Two-electron density-matrix bounds for the cyanomethyl cation (H₂CCN⁺), (10e, 10o)

The model geometry is planar C2v, with these bond lengths in Å: C1–C2 1.37; C2–N 1.18; C1–H1, C1–H2 1.10. Angles: C1–C2–N 180°, H1–C1–C2 120°. H is the Coulomb Hamiltonian of 10 electrons in the 10 natural orbitals of a ¹A₁ CASSCF/cc-pVDZ solution, with 5 inner orbitals (5 a₁) kept full. This finite model is defined by its integrals in double precision, and its lower bounds say nothing about the continuum.

Orbitals (C2v labels; main atomic weights):
1 (a₁): on N; N 2s 63%, N 2p 33%
2 (a₁): σ(C–H); H 1s 38%, C1 2s 35%
3 (b₂): σ(C–H); C1 2p 61%, H 1s 34%
4 (b₂): in-plane π(C2–N); N 2p 55%, C2 2p 42%
5 (b₁): π(C1–C2, C2–N); C2 2p 51%, N 2p 33%
6 (b₁): mixed π; N 2p 60%, C1 2p 29%
7 (b₂): in-plane π*(C2–N); C2 2p 52%, N 2p 44%
8 (a₁): σ*(C–H); H 1s 57%, C1 2s 27%
9 (b₁): π*(C1–C2); C1 2p 52%, C2 2p 38%
10 (b₂): σ*(C–H); H 1s 58%, C1 2p 35%

The determinant Φ with occupations |2222200000⟩ lies at −130.9458 hartree. E is H's lowest singlet eigenvalue, in millihartree (mEh) from there, and −E will be called the correlation energy. How closely does each positivity condition bound E, and what does it forbid?

Energy bounds are rounded outwards (lower ones down, upper ones up). The gaps and percentages that follow come from the printed numbers, and are rounded down where marked ≥.

⟨H⟩ is linear in the one- and two-electron density matrices (the moments), so its minimum under conditions that every state obeys is a lower bound, here certified in interval arithmetic. The minimizing moments are called the optimum. With annihilators a, occupations n = a†a and their total N, ⟨B†B⟩ ≥ 0 for any linear combination B of monomials aa (D), a†a† (Q) or a†a (G). For aaa (T1) or a†aa (T2), the three-electron terms cancel in ⟨B†B + BB†⟩ ≥ 0. The moments are spin-invariant, and obey the sum rules ⟨X(N − 10)⟩ = ⟨XS_z⟩ = 0 for X = 1 or a†a. So the 10 electrons form 15 singlet and 30 triplet pairs, as do the 10 holes. The 755 distinct moments fill blocks of these sizes.
operators | A₁ | A₂ | B₁ | B₂
D, Q, spin 0 | 22 | 12 | 9 | 12
D, Q, spin 1 | 12 | 12 | 9 | 12
G, spin 0 | 34 | 24 | 18 | 24
G, spin 1 | 34 | 24 | 18 | 24
T1, spin 1/2 | 83 | 72 | 83 | 92
T1, spin 3/2 | 28 | 36 | 28 | 28
T2, spin 1/2 | 252 | 216 | 252 | 280
T2, spin 3/2 | 111 | 108 | 111 | 120

H couples Φ by V = 143 mEh to a function with occupations |2222020000⟩ that lies Δ = 589 above it, so those two alone reach about Δ/2 − √(V² + Δ²/4) = −33. Full CI (4,984 ¹A₁ functions) gives a state Ψ with the leading weights |2222200000⟩ 0.890, |2222020000⟩ 0.028, |2221111000⟩ 0.023, |2220202000⟩ 0.018, |2112200101⟩ 0.0060, |0222220000⟩ 0.0041 and occupations 1.985, 1.980, 1.978, 1.929, 1.896, 0.101, 0.075, 0.019, 0.018, 0.018. Ψ proves E ≤ −146.116 and is numerically exact, so a lower bound's gap to that is its own slack. Among cheaper upper bounds, CISD (102 functions) gives −133.2, CISDT (530 functions) gives −136.8 and CISDTQ (1,712 functions) gives −145.68.

In the ladder, Pauli caps each spin orbital at one electron. An eigenvalue is the least value of a condition's mean square over B with coefficients of norm 1, and the last column has those below −10⁻⁵ of the next two conditions, at each optimum.
conditions | E ≥ | gap | gap over −E | seconds | eigenvalues
D | −9341 | 9194.884 | 6293% | 0.6 | Q −4.0, G −20
D+Pauli | −7684 | 7537.884 | 5159% | 0.6 | Q −1.0, G −7.2
DQ | −3220 | 3073.884 | 2104% | 0.7 | G −4.0, T1 −0.50
DG | −195.8 | 49.684 | 34% | 1.0 | Q −0.070, T1 −0.070
DQG | −175.0 | 28.884 | 20% | 1.2 | T1 −0.018, T2 −0.028
DQG+T1 | −158.58 | 12.464 | 8.5% | 2.8 | T2 −0.0085
DQG+T2 | −147.745 | 1.629 | 1.1% | 18 | T1 −0.00008
DQG+T1+T2 | −147.726 | 1.610 | 1.1% | 20 | –

D alone lets orbital 1 [on N] hold 4.99 electrons, and Pauli closes 18% of the D gap.

The D+Pauli optimum violates Q, for example on orbital 1 [on N]. For B = a†₁↑a†₁↓, B†B = (1−n₁↑)(1−n₁↓) = 1 − n₁↑ − n₁↓ + n₁↑n₁↓ has the mean 0.007 in Ψ, but −0.990 in that optimum. In all, Q closes 59% of the D+Pauli gap. Imposing this inequality alone gives E ≥ −7439, or 5.5% of the gain from Q.

The DQ optimum violates G, for example on orbitals 4 [in-plane π(C2–N)] and 10 [σ*(C–H)]. For B = a†₄↑a₁₀↑, B†B = (1−n₄↑)n₁₀↑ = n₁₀↑ − n₄↑n₁₀↑ has the mean 0.001 in Ψ, but −1.278 in that optimum. In all, G closes 99.1% of the DQ gap. Imposing this inequality alone gains next to nothing. All of G on these 2 orbitals gains next to nothing.

The DG optimum violates Q, for example on orbitals 4 [in-plane π(C2–N)] and 7 [in-plane π*(C2–N)]. Take B₁ = a†₇↑a†₇↓ and B₂ = a†₄↑a†₄↓.
rounded mean of | Ψ | DG
B₁†B₁ = (1−n₇↑)(1−n₇↓) = 1 − n₇↑ − n₇↓ + n₇↑n₇↓ | 0.948 | 0.942
B₂†B₂ = (1−n₄↑)(1−n₄↓) = 1 − n₄↑ − n₄↓ + n₄↑n₄↓ | 0.021 | 0.014
B₁†B₂ = a₇↓a₇↑a†₄↑a†₄↓ = a†₄↑a†₄↓a₇↓a₇↑ | −0.139 | −0.166
In the last column the cross term's size exceeds the Cauchy–Schwarz limit √(0.942×0.014) = 0.115. For B = B₁ + 4B₂, ⟨B†B⟩ = 0.942 + 16×0.014 − 8×0.166 = −0.162, against 0.172 in Ψ. In all, Q closes 42% of the DG gap. Imposing this 2×2 block alone gives E ≥ −195.5, or 1.4% of the gain from Q. All of Q on these 2 orbitals gives E ≥ −195.5, or 1.4% of that gain.

The DQG optimum violates T1, for example on orbitals 5 [π(C1–C2, C2–N)], 6 [mixed π] and 9 [π*(C1–C2)]. For B = a₉↑a₆↑a₅↑ (braces are anticommutators), {B†, B} = n₅↑n₆↑n₉↑ + (1−n₅↑)(1−n₆↑)(1−n₉↑) = 1 − n₅↑ − n₆↑ − n₉↑ + n₅↑n₆↑ + n₅↑n₉↑ + n₆↑n₉↑ has the mean 0.001 in Ψ, but −0.009 in that optimum. In all, T1 closes 57% of the DQG gap. Imposing this inequality alone gives E ≥ −174.2, or 4.9% of the gain from T1. All of T1 on these 3 orbitals gives E ≥ −173.7, or 7.9% of that gain.

The DQG optimum violates T2, for example on orbitals 4 [in-plane π(C2–N)], 5 [π(C1–C2, C2–N)] and 7 [in-plane π*(C2–N)]. Take B₁ = a†₅↓a₅↑a₄↑ and B₂ = a†₇↓a₇↑a₄↑.
rounded mean of | Ψ | DQG
{B₁†, B₁} = n₄↑n₅↑(1−n₅↓) + (1−n₄↑)(1−n₅↑)n₅↓ = n₅↓ + n₄↑n₅↑ − n₄↑n₅↓ − n₅↑n₅↓ | 0.010 | 0.004
{B₂†, B₂} = n₄↑n₇↑(1−n₇↓) + (1−n₄↑)(1−n₇↑)n₇↓ | 0.002 | −0.002
{B₁†, B₂} = [n₄↑ + (1−n₄↑)]a†₅↑a†₇↓a₇↑a₅↓ = a†₅↑a†₇↓a₇↑a₅↓ | 0.003 | 0.010
The last column's −0.002 for B₂ is already impossible, and the cross term makes it worse. For B = B₁ − B₂, ⟨B†B + BB†⟩ = 0.004 − 0.002 − 2×0.010 = −0.018, against 0.006 in Ψ. In all, T2 closes 94% of the DQG gap. Imposing this 2×2 block alone gives E ≥ −174.3, or 2.6% of the gain from T2. All of T2 on these 3 orbitals gives E ≥ −174.2, or 2.9% of that gain.

T2 closes 87% of the DQG+T1 gap. Its eigenvalue −0.0085 at that optimum belongs to B = 0.51 n₇↑a₄↑ + 0.32 n₇↓a₄↑ + 0.23 a†₆↑a₇↑a₅↑ − 0.20 a†₆↓a₉↓a₄↑ − 0.20 a†₄↓a₇↓a₇↑ + …

The optima's moments, here and above, are uncertified. In this selection, n with no arrow counts both spins, and S is an orbital's spin.
rounded mean of | Ψ | DQG+T1+T2 | DQG+T1 | DQG | DQ
n₁ | 1.985 | 1.984 | 1.978 | 1.966 | 1.000
n₂ | 1.980 | 1.980 | 1.976 | 1.971 | 1.000
n₃ | 1.978 | 1.978 | 1.969 | 1.971 | 1.000
n₄ | 1.929 | 1.925 | 1.912 | 1.898 | 1.000
n₅ | 1.896 | 1.892 | 1.885 | 1.874 | 1.000
n₆ | 0.101 | 0.105 | 0.126 | 0.140 | 1.000
n₇ | 0.075 | 0.080 | 0.085 | 0.084 | 1.000
n₈ | 0.019 | 0.019 | 0.020 | 0.025 | 1.000
n₉ | 0.018 | 0.019 | 0.027 | 0.046 | 1.000
n₁₀ | 0.018 | 0.018 | 0.021 | 0.023 | 1.000
a†₆↑a†₆↓a₅↓a₅↑ | −0.166 | −0.167 | −0.173 | −0.183 | 0.000
a†₇↑a†₇↓a₄↓a₄↑ | −0.139 | −0.142 | −0.149 | −0.149 | 0.004
a†₆↑a†₆↓a₁↓a₁↑ | −0.064 | −0.064 | −0.071 | −0.080 | 0.000
S₄·S₇ | −0.018 | −0.018 | −0.020 | −0.020 | −0.005
S₅·S₆ | −0.016 | −0.017 | −0.016 | −0.017 | 0.091

So −147.726 ≤ E ≤ −146.116. CISD provably holds at least 133.2/175.0 ≥ 76.1% of the correlation energy by DQG, and 133.2/147.726 ≥ 90.1% by DQG+T1+T2.